# Aronszajn's intermediate Hamiltonians, which keep a few squares of a positive perturbation: one C–N π bond and one N–O π bond of the cation C[CH+]N=O

The cation C₂H₄NO⁺ (SMILES C[CH+]N=O, with its heavy atoms numbered from the left). Its heavy atoms lie in the xy plane. Bond lengths in Å: C2–N 1.22; N–O 1.14. We keep 4 electrons in 4 localized RHF/6-31G orbitals, and freeze the other 26. Filled in the mean field: 1 = π(N–O), 2 = πz(C2–N). Empty: 3 = π*(N–O), 4 = πz*(C2–N). The exchange integrals (pq|pq) listed below are rounded up, to keep the repulsion positive.

H = Σ h_pq E_pq + ½ Σ (pq|rs) (E_pq E_rs − δ_qr E_ps), where E_pq = a†_p↑ a_q↑ + a†_p↓ a_q↓. It is defined by these rounded integrals, in millihartree, with h_pq = h_qp and (pq|rs) = (qp|rs) = (rs|pq). Any others are zero.
h11 = −2376, h22 = −2299, h33 = −2020, h44 = −1663, h13 = −197, h24 = 308
(11|11) = 586, (11|22) = 432, (11|33) = 585, (11|44) = 377, (22|22) = 571, (22|33) = 474, (22|44) = 504, (33|33) = 612, (33|44) = 419, (44|44) = 521
(12|12) = 13, (13|13) = 194, (14|14) = 8, (23|23) = 15, (24|24) = 143, (34|34) = 12
(11|13) = −33, (11|24) = −112, (22|13) = 121, (22|24) = −91, (33|13) = 6, (33|24) = −117, (44|13) = 79, (44|24) = 3
(12|14) = −8, (12|23) = 13, (12|34) = −10, (13|24) = −40, (14|23) = −9, (14|34) = 5, (23|34) = −10

Proved bounds are rounded outwards, and the gaps between them come from the printed numbers. Means, estimates and other approximate numbers below are rounded one at a time, so a list of them can miss its exact total in the last digit, and one that shows as zero may just be small.

Let E be the lowest energy of 4 electrons in a singlet. The plan is to write H = B + V, where B's spectrum is known and V is positive, and then to keep just enough of V. We use the whole space to decide what to keep. But the proof needs V's action on only a few states, so it also works when there are infinitely many, provided that B has only finitely many levels, and no continuum, below E. Write n1 = E_11, T12 = E_12 + E_21 and so on.

## A trial state

H is small enough to diagonalize numerically, so we use the ground state and its energy to choose a short trial state, allowing up to nine configurations and 30 determinants in all. For an upper bound, mix these configurations, where |2↑0↓⟩ means a†_1↑ a†_1↓ a†_2↑ a†_4↓ acting on the vacuum, and so on:
φ1 = |2200⟩
φ2 = |0220⟩
φ3 = |2002⟩
φ4 = |↑↑↓↓⟩ + |↑↓↑↓⟩ − 2|↑↓↓↑⟩ − 2|↓↑↑↓⟩ + |↓↑↓↑⟩ + |↓↓↑↑⟩
φ5 = |0022⟩
φ6 = |2↑0↓⟩ − |2↓0↑⟩
φ7 = |↑2↓0⟩ − |↓2↑0⟩
φ8 = |↑0↓2⟩ − |↓0↑2⟩
The determinant |2200⟩ has the energy −2·2376 − 2·2299 + 586 + 571 + 4·432 − 2·13 = −6491. By the Slater–Condon rules, the lower triangle of ⟨φi|H + 6491|φj⟩ is
φ1: 0
φ2: 194, 902
φ3: 143, 0, 1012
φ4: 240, 180, 180, 12984
φ5: 0, 143, 194, 240, 1910
φ6: 2, 0, 190, 258, 0, 1214
φ7: −2, 76, 0, 24, 0, −140, 1262
φ8: 0, 0, −154, −552, −76, −142, 286, 3282
Take ψ = 200 φ1 − 41 φ2 − 28 φ3 − 3 φ4 + 6 φ5 + 4 φ6 + 3 φ7 − 2 φ8. Then ⟨ψ|H + 6491|ψ⟩ = −2695312 and ⟨ψ|ψ⟩ = 42667, so E ≤ −6491 − 2695312/42667 ≤ −6554.1.

## Choosing the solvable part

Taking V to be the whole repulsion would leave a lowest energy of about −9774, which is far too low. So put only the repulsion of the density's fluctuation into V. That is ½ Σ (pq|rs) δE_pq δE_rs, with each δE measured from its mean in φ1, and an exact Cholesky factorization shows that it is a sum of squares. What it leaves of H is
−4042 − 740.5 n1 − 664 n2 − 318.5 n3 − 243 n4 − 16.5 T13 − 45 T24
Squaring a_p ± a_q and its adjoint bounds each ±T_pq by n_p + n_q, by 4 − n_p − n_q, and so by 2. Use the first if φ1 has fewer than two electrons in p and q, the second if it has more, and otherwise 2. Putting those squares into V too leaves
B = −4165 − 740.5 n1 − 664 n2 − 318.5 n3 − 243 n4

From here on, measure energies from −6491, so that the upper bound from ψ is −63.1. With the occupations written in a row, the lowest of B's 20 singlet levels are
−483 for 2200, −137.5 for 2110, −62 for 2101, −61 for 1210, 14.5 for 1201
Each square that we keep will have rank one, so adding it to B can lift only one level past a given energy. So a tight bound needs a square for each level of B below E. If no level lies between E and the energy of ψ, that is two squares.

## Keeping one square

Since V = H − B is positive, the Cauchy–Schwarz inequality gives V ≥ V|ψ⟩⟨ψ|V/⟨ψ|V|ψ⟩. More generally, for several states u,
V ≥ Σ V|u_j⟩ (S⁻¹)_jk ⟨u_k|V, with S_jk = ⟨u_j|V|u_k⟩,
because the difference is (1 − R)† V (1 − R), for R = Σ |u_j⟩ (S⁻¹)_jk ⟨u_k|V. Call B plus the right-hand side H′. It acts on each u just as H does, so it is best to start with a good trial state.
For the normalized ψ, V has a mean of about 367, and Vψ has a length of about 421, with 93% of its weight on 2200, 3.9% on 0220 and 1.9% on 2002, leaving out any smaller parts.

The lowest levels of H′ are now about −137.5, −65.4 and −61.7. In its lowest state, the part of V that has been left out has a mean of about 459.5.

## The second square

Let w be the lowest state of H′, normalized, and V′ the part of V that is left out. Adding a state χ to the u raises the energy of w by ⟨χ|V′|w⟩²/⟨χ|V′|χ⟩, but the lowest level can't rise past the present second one. For each new square, we evaluate that formula for every configuration of up to six determinants that the u don't already span. The leading candidates are those in the top three, either by that formula or by their weight in w. Here are the leading candidates out of 20 configurations, with computed values.

|2200⟩: weight 0.000 in w, raises its energy by 0.0, new lowest level −137.5
|2↑↓0⟩ − |2↓↑0⟩: weight 1.000 in w, raises its energy by 459.5, new lowest level −65.4
|2↑0↓⟩ − |2↓0↑⟩: weight 0.000 in w, raises its energy by 0.0, new lowest level −137.5
|20↑↓⟩ − |20↓↑⟩: weight 0.000 in w, raises its energy by 2.4, new lowest level −136.4
|↑↓20⟩ − |↓↑20⟩: weight 0.000 in w, raises its energy by 36.4, new lowest level −120.5

Take χ1 = |2↑↓0⟩ − |2↓↑0⟩. For the normalized χ1, V has a mean of about 460, and Vχ1 has a length of about 479, with 92% of its weight on 2110 and 7.2% on 1120, leaving out any smaller parts.

The lowest levels of H′ are now about −65.4, −61.7 and −59.7. In its lowest state, the part of V that has been left out has a mean of about 164.3.
The lowest level is now within about 12% of the upper bound, which is our rule for stopping.

## Proving the bound

Completing squares in two different orders shows that the number of levels of H′ below L is the number of levels of B below L, less the number of negative eigenvalues of the Weinstein–Aronszajn matrix
W_jk = S_jk + ⟨u_j|V (B − L)⁻¹ V|u_k⟩.
Take L = −65.4, which has two levels of B below it. With the states as written, and not normalized, the lower triangle of W is about
ψ: −26.5
χ1: 0, −4832
Gaussian elimination in exact arithmetic, on the unrounded matrix, gives pivots of about −26 and −4832, of which two are negative. So H′ has no level below L, and E ≥ −6491 − 65.4 = −6556.4.

## Result

So −6556.4 ≤ E ≤ −6554.1 is proved for this Hamiltonian. The window is 2.3 millihartree wide, against the 63.1 by which the upper bound lies below the mean-field determinant. Diagonalizing in floating point gives E ≈ −6554.5, which isn't part of the proof.

# The same method for 4 electrons in 4 orbitals of the cation C[CH+]N=O with its C1–C2 bond stretched to 2.25 Å

The cation C₂H₄NO⁺ (SMILES C[CH+]N=O, with its heavy atoms numbered from the left), with its C1–C2 bond stretched from 1.50 to 2.25 Å. Its heavy atoms lie in the xy plane. Bond lengths in Å: C2–N 1.22; N–O 1.14. We keep 4 electrons in 4 localized RHF/6-31G orbitals, and freeze the other 26. Filled in the mean field: 1 = π(N–O), 2 = πz(C2–N). Empty: 3 = π*(C2–N–O), 4 = πz*(C2–N). The exchange integrals (pq|pq) listed below are rounded up, to keep the repulsion positive.

H = Σ h_pq E_pq + ½ Σ (pq|rs) (E_pq E_rs − δ_qr E_ps), where E_pq = a†_p↑ a_q↑ + a†_p↓ a_q↓. It is defined by these rounded integrals, in units of 5 millihartree, with h_pq = h_qp and (pq|rs) = (qp|rs) = (rs|pq). Any others are zero.
h11 = −458, h22 = −443, h33 = −382, h44 = −329, h13 = 32, h24 = 59
(11|11) = 117, (11|22) = 82, (11|33) = 111, (11|44) = 75, (22|22) = 113, (22|33) = 95, (22|44) = 102, (33|33) = 115, (33|44) = 88, (44|44) = 104
(12|12) = 3, (13|13) = 35, (14|14) = 2, (23|23) = 3, (24|24) = 30, (34|34) = 3
(11|13) = 11, (11|24) = −22, (22|13) = −22, (22|24) = −17, (33|13) = −4, (33|24) = −21, (44|13) = −15, (44|24) = −1
(12|14) = −1, (12|23) = −2, (12|34) = 2, (13|24) = 7, (14|23) = 2, (14|34) = −1, (23|34) = −2

Let E be the lowest energy of 4 electrons in a singlet.

## A trial state

H is small enough to diagonalize numerically, so we use the ground state and its energy to choose a short trial state, allowing up to nine configurations and 30 determinants in all. For an upper bound, mix these configurations, where |2↑0↓⟩ means a†_1↑ a†_1↓ a†_2↑ a†_4↓ acting on the vacuum, and so on:
φ1 = |2200⟩
φ2 = |0220⟩
φ3 = |2002⟩
φ4 = |↑↑↓↓⟩ + |↑↓↑↓⟩ − 2|↑↓↓↑⟩ − 2|↓↑↑↓⟩ + |↓↑↓↑⟩ + |↓↓↑↑⟩
φ5 = |0022⟩
φ6 = |2↑0↓⟩ − |2↓0↑⟩
φ7 = |↑2↓0⟩ − |↓2↑0⟩
φ8 = |↑0↓2⟩ − |↓0↑2⟩
The determinant |2200⟩ has the energy −2·458 − 2·443 + 117 + 113 + 4·82 − 2·3 = −1250. By the Slater–Condon rules, the lower triangle of ⟨φi|H + 1250|φj⟩ is
φ1: 0
φ2: 35, 202
φ3: 30, 0, 193
φ4: −42, −30, −30, 2658
φ5: 0, 30, 35, −42, 393
φ6: −2, 0, 30, −48, 0, 240
φ7: 2, −28, 0, 0, 0, 24, 262
φ8: 0, 0, 28, −102, −2, 24, 60, 646
Take ψ = 500 φ1 − 85 φ2 − 78 φ3 + 6 φ4 + 14 φ5 + 15 φ6 − 14 φ7 + 5 φ8. Then ⟨ψ|H + 1250|ψ⟩ = −2981936 and ⟨ψ|ψ⟩ = 264829, so E ≤ −1250 − 2981936/264829 ≤ −1261.25.

## Choosing the solvable part

Taking V to be the whole repulsion would leave a lowest energy of about −1875, which is far too low. So put only the repulsion of the density's fluctuation into V. That is ½ Σ (pq|rs) δE_pq δE_rs, with each δE measured from its mean in φ1, and an exact Cholesky factorization shows that it is a sum of squares. What it leaves of H is
−788 − 138.5 n1 − 127.5 n2 − 48 n3 − 44.5 n4 + 8 T13 − 8.5 T24
Squaring a_p ± a_q and its adjoint bounds each ±T_pq by n_p + n_q, by 4 − n_p − n_q, and so by 2. Use the first if φ1 has fewer than two electrons in p and q, the second if it has more, and otherwise 2. Putting those squares into V too leaves
B = −821 − 138.5 n1 − 127.5 n2 − 48 n3 − 44.5 n4

From here on, measure energies from −1250, so that the upper bound from ψ is −11.25. With the occupations written in a row, the lowest of B's 20 singlet levels are
−103 for 2200, −23.5 for 2110, −20 for 2101, −12.5 for 1210, −9 for 1201, 56 for 2020, 59.5 for 2011
Each square that we keep will have rank one, so adding it to B can lift only one level past a given energy. So a tight bound needs a square for each level of B below E. If no level lies between E and the energy of ψ, that is four squares.

## Keeping one square

For the normalized ψ, V has a mean of about 82.1, and Vψ has a length of about 91.5, with 95% of its weight on 2200 and 2.6% on 0220, leaving out any smaller parts.

The lowest levels of H′ are now about −23.50, −20.03 and −12.50. In its lowest state, the part of V that has been left out has a mean of about 95.50.

## The second square

Here are the leading candidates out of 20 configurations, with computed values.

|2200⟩: weight 0.000 in w, raises its energy by 0.00, new lowest level −23.50
|2↑↓0⟩ − |2↓↑0⟩: weight 1.000 in w, raises its energy by 95.50, new lowest level −20.03
|2↑0↓⟩ − |2↓0↑⟩: weight 0.000 in w, raises its energy by 0.00, new lowest level −23.50
|20↑↓⟩ − |20↓↑⟩: weight 0.000 in w, raises its energy by 0.46, new lowest level −23.30
|↑↓20⟩ − |↓↑20⟩: weight 0.000 in w, raises its energy by 4.79, new lowest level −21.16

Take χ1 = |2↑↓0⟩ − |2↓↑0⟩. For the normalized χ1, V has a mean of about 95.5, and Vχ1 has a length of about 98.1, with 95% of its weight on 2110 and 4.6% on 1120, leaving out any smaller parts.

The lowest levels of H′ are now about −20.03, −12.50 and −11.38. In its lowest state, the part of V that has been left out has a mean of about 140.11.

## The third square

|2200⟩: weight 0.003 in w, raises its energy by 0.65, new lowest level −19.75
|2↑0↓⟩ − |2↓0↑⟩: weight 0.997 in w, raises its energy by 140.11, new lowest level −12.56
|2002⟩: weight 0.000 in w, raises its energy by 3.42, new lowest level −18.72
|0220⟩: weight 0.000 in w, raises its energy by 0.00, new lowest level −20.03
|0↑2↓⟩ − |0↓2↑⟩: weight 0.000 in w, raises its energy by 7.69, new lowest level −16.46

Take χ2 = |2↑0↓⟩ − |2↓0↑⟩. For the normalized χ2, V has a mean of about 140.0, and Vχ2 has a length of about 147.3, with 90% of its weight on 2101, 5.6% on 0121 and 2.1% on 2002, leaving out any smaller parts.

The lowest levels of H′ are now about −12.56, −11.39 and −9.01. In its lowest state, the part of V that has been left out has a mean of about 141.19.
The lowest level is now within about 12% of the upper bound, which is our rule for stopping.

## Proving the bound

Take L = −12.56, which has three levels of B below it. With the states as written, and not normalized, the lower triangle of W is about
ψ: −312503
χ1: 0, −1461
χ2: 1735, 0, −158
Gaussian elimination in exact arithmetic, on the unrounded matrix, gives pivots of about −312503, −1461 and −148, of which three are negative. So H′ has no level below L, and E ≥ −1250 − 12.56 = −1262.56.

## Result

So −1262.56 ≤ E ≤ −1261.25 is proved for this Hamiltonian. The window is 1.31 wide (about 6.6 millihartree), against the 11.25 by which the upper bound lies below the mean-field determinant. Diagonalizing in floating point gives E ≈ −1261.32, which isn't part of the proof.

# The same method for 4 electrons in 4 orbitals of the cation C[CH+]N=O with its C1–C2 bond stretched to 3.15 Å

The cation C₂H₄NO⁺ (SMILES C[CH+]N=O, with its heavy atoms numbered from the left), with its C1–C2 bond stretched from 1.50 to 3.15 Å. Its heavy atoms lie in the xy plane. Bond lengths in Å: C2–N 1.21; N–O 1.14. We keep 4 electrons in 4 localized RHF/6-31G orbitals, and freeze the other 26. Filled in the mean field: 1 = π(N–O), 2 = πz(C2–N). Empty: 3 = π*(C2–N–O), 4 = πz*(C2–N). The exchange integrals (pq|pq) listed below are rounded up, to keep the repulsion positive.

H = Σ h_pq E_pq + ½ Σ (pq|rs) (E_pq E_rs − δ_qr E_ps), where E_pq = a†_p↑ a_q↑ + a†_p↓ a_q↓. It is defined by these rounded integrals, in units of 5 millihartree, with h_pq = h_qp and (pq|rs) = (qp|rs) = (rs|pq). Any others are zero.
h11 = −437, h22 = −420, h33 = −359, h44 = −312, h13 = 23, h24 = 57
(11|11) = 120, (11|22) = 79, (11|33) = 104, (11|44) = 74, (22|22) = 112, (22|33) = 96, (22|44) = 101, (33|33) = 111, (33|44) = 91, (44|44) = 103
(12|12) = 2, (13|13) = 31, (14|14) = 2, (23|23) = 4, (24|24) = 30, (34|34) = 4
(11|13) = 16, (11|24) = −20, (22|13) = −20, (22|24) = −17, (33|13) = −6, (33|24) = −18, (44|13) = −14, (44|24) = −2
(12|14) = −1, (12|23) = −2, (12|34) = 2, (13|24) = 6, (14|23) = 1, (14|34) = −1, (23|34) = −1

Let E be the lowest energy of 4 electrons in a singlet.

## A trial state

H is small enough to diagonalize numerically, so we use the ground state and its energy to choose a short trial state, allowing up to nine configurations and 30 determinants in all. For an upper bound, mix these configurations, where |↑2↓0⟩ means a†_1↑ a†_2↑ a†_2↓ a†_3↓ acting on the vacuum, and so on:
φ1 = |2200⟩
φ2 = |2002⟩
φ3 = |0220⟩
φ4 = |↑↑↓↓⟩ + |↑↓↑↓⟩ − 2|↑↓↓↑⟩ − 2|↓↑↑↓⟩ + |↓↑↓↑⟩ + |↓↓↑↑⟩
φ5 = |↑2↓0⟩ − |↓2↑0⟩
φ6 = |0022⟩
φ7 = |↑0↓2⟩ − |↓0↑2⟩
φ8 = |2↑0↓⟩ − |2↓0↑⟩
φ9 = |2020⟩
The determinant |2200⟩ has the energy −2·437 − 2·420 + 120 + 112 + 4·79 − 2·2 = −1170. By the Slater–Condon rules, the lower triangle of ⟨φi|H + 1170|φj⟩ is
φ1: 0
φ2: 30, 187
φ3: 31, 0, 211
φ4: −36, −24, −24, 2574
φ5: 2, 0, −42, −18, 250
φ6: 0, 31, 30, −36, 0, 398
φ7: 0, 24, 0, −108, 60, −20, 624
φ8: 2, 32, 0, −42, 20, 0, 22, 234
φ9: 4, 4, 2, 12, 4, 2, 2, −2, 163
Take ψ = 200 φ1 − 32 φ2 − 30 φ3 + 2 φ4 − 7 φ5 + 5 φ6 + 2 φ7 + 3 φ8 − 4 φ9. Then ⟨ψ|H + 1170|ψ⟩ = −415898 and ⟨ψ|ψ⟩ = 42137, so E ≤ −1170 − 415898/42137 ≤ −1179.87.

## Choosing the solvable part

Taking V to be the whole repulsion would leave a lowest energy of about −1776, which is far too low. So put only the repulsion of the density's fluctuation into V. That is ½ Σ (pq|rs) δE_pq δE_rs, with each δE measured from its mean in φ1, and an exact Cholesky factorization shows that it is a sum of squares. What it leaves of H is
−780 − 116.5 n1 − 112 n2 − 34 n3 − 31.5 n4 + 11.5 T13 − 6.5 T24
Squaring a_p ± a_q and its adjoint bounds each ±T_pq by n_p + n_q, by 4 − n_p − n_q, and so by 2. Use the first if φ1 has fewer than two electrons in p and q, the second if it has more, and otherwise 2. Putting those squares into V too leaves
B = −816 − 116.5 n1 − 112 n2 − 34 n3 − 31.5 n4

From here on, measure energies from −1170, so that the upper bound from ψ is −9.87. With the occupations written in a row, the lowest of B's 20 singlet levels are
−103 for 2200, −25 for 2110, −22.5 for 2101, −20.5 for 1210, −18 for 1201, 53 for 2020, 55.5 for 2011, 57.5 for 1120
Each square that we keep will have rank one, so adding it to B can lift only one level past a given energy. So a tight bound needs a square for each level of B below E. If no level lies between E and the energy of ψ, that is five squares.

## Keeping one square

For the normalized ψ, V has a mean of about 85.0, and Vψ has a length of about 92.1, with 97% of its weight on 2200, leaving out any smaller parts.

The lowest levels of H′ are now about −25.00, −22.50 and −20.56. In its lowest state, the part of V that has been left out has a mean of about 95.00.

## The second square

Here are the leading candidates out of 20 configurations, with computed values.

|2200⟩: weight 0.000 in w, raises its energy by 0.00, new lowest level −25.00
|2↑↓0⟩ − |2↓↑0⟩: weight 1.000 in w, raises its energy by 95.00, new lowest level −22.50
|2↑0↓⟩ − |2↓0↑⟩: weight 0.000 in w, raises its energy by 0.00, new lowest level −25.00
|↑↓20⟩ − |↓↑20⟩: weight 0.000 in w, raises its energy by 3.06, new lowest level −23.59
|↑02↓⟩ − |↓02↑⟩: weight 0.000 in w, raises its energy by 0.15, new lowest level −24.91

Take χ1 = |2↑↓0⟩ − |2↓↑0⟩. For the normalized χ1, V has a mean of about 95.0, and Vχ1 has a length of about 96.6, with 97% of its weight on 2110 and 3.1% on 1120, leaving out any smaller parts.

The lowest levels of H′ are now about −22.50, −20.56 and −18.00. In its lowest state, the part of V that has been left out has a mean of about 139.43.

## The third square

|2200⟩: weight 0.000 in w, raises its energy by 0.24, new lowest level −22.42
|2↑0↓⟩ − |2↓0↑⟩: weight 1.000 in w, raises its energy by 139.43, new lowest level −20.57
|2002⟩: weight 0.000 in w, raises its energy by 3.98, new lowest level −21.01
|↑2↓0⟩ − |↓2↑0⟩: weight 0.000 in w, raises its energy by 0.59, new lowest level −22.49
|0↑2↓⟩ − |0↓2↑⟩: weight 0.000 in w, raises its energy by 5.17, new lowest level −21.05

Take χ2 = |2↑0↓⟩ − |2↓0↑⟩. For the normalized χ2, V has a mean of about 139.5, and Vχ2 has a length of about 145.8, with 92% of its weight on 2101, 4.5% on 0121 and 2.4% on 2002, leaving out any smaller parts.

The lowest levels of H′ are now about −20.57, −18.00 and −9.91. In its lowest state, the part of V that has been left out has a mean of about 144.05.

## The fourth square

|2200⟩: weight 0.006 in w, raises its energy by 0.89, new lowest level −20.24
|2002⟩: weight 0.000 in w, raises its energy by 0.01, new lowest level −20.57
|↑2↓0⟩ − |↓2↑0⟩: weight 0.988 in w, raises its energy by 144.05, new lowest level −18.00
|↑0↓2⟩ − |↓0↑2⟩: weight 0.000 in w, raises its energy by 5.00, new lowest level −18.24
|0220⟩: weight 0.000 in w, raises its energy by 5.74, new lowest level −18.56

Take χ3 = |↑2↓0⟩ − |↓2↑0⟩. For the normalized χ3, V has a mean of about 145.5, and Vχ3 has a length of about 152.3, with 91% of its weight on 1210, 3.9% on 1012 and 3.8% on 0220, leaving out any smaller parts.

The lowest levels of H′ are now about −18.00, −9.92 and 47.52. In its lowest state, the part of V that has been left out has a mean of about 115.00.

## The fifth square

|2200⟩: weight 0.000 in w, raises its energy by 0.00, new lowest level −18.00
|2020⟩: weight 0.000 in w, raises its energy by 0.00, new lowest level −18.00
|↑20↓⟩ − |↓20↑⟩: weight 1.000 in w, raises its energy by 115.00, new lowest level −9.92
|↑↓02⟩ − |↓↑02⟩: weight 0.000 in w, raises its energy by 3.11, new lowest level −16.83
|02↑↓⟩ − |02↓↑⟩: weight 0.000 in w, raises its energy by 5.57, new lowest level −16.16

Take χ4 = |↑20↓⟩ − |↓20↑⟩. For the normalized χ4, V has a mean of about 115.0, and Vχ4 has a length of about 120.7, with 91% of its weight on 1201, 6.2% on 0211 and 2.7% on 1102, leaving out any smaller parts.

The lowest levels of H′ are now about −9.92, 46.97 and 48.86. In its lowest state, the part of V that has been left out has a mean of about 0.10.
The lowest level is now within about 12% of the upper bound, which is our rule for stopping.

## Proving the bound

Take L = −9.93, which has five levels of B below it. With the states as written, and not normalized, the lower triangle of W is about
ψ: −1014
χ1: 0, −999
χ2: 519, 0, −2804
χ3: 1428, 0, −468, −3692
χ4: 0, −2.24, 0, 0, −3012
Gaussian elimination in exact arithmetic, on the unrounded matrix, gives pivots of about −1014, −999, −2538, −1654 and −3012, of which five are negative. So H′ has no level below L, and E ≥ −1170 − 9.93 = −1179.93.

## Result

So −1179.93 ≤ E ≤ −1179.87 is proved for this Hamiltonian. The window is 0.06 wide (about 0.30 millihartree), against the 9.87 by which the upper bound lies below the mean-field determinant. Diagonalizing in floating point gives E ≈ −1179.89, which isn't part of the proof.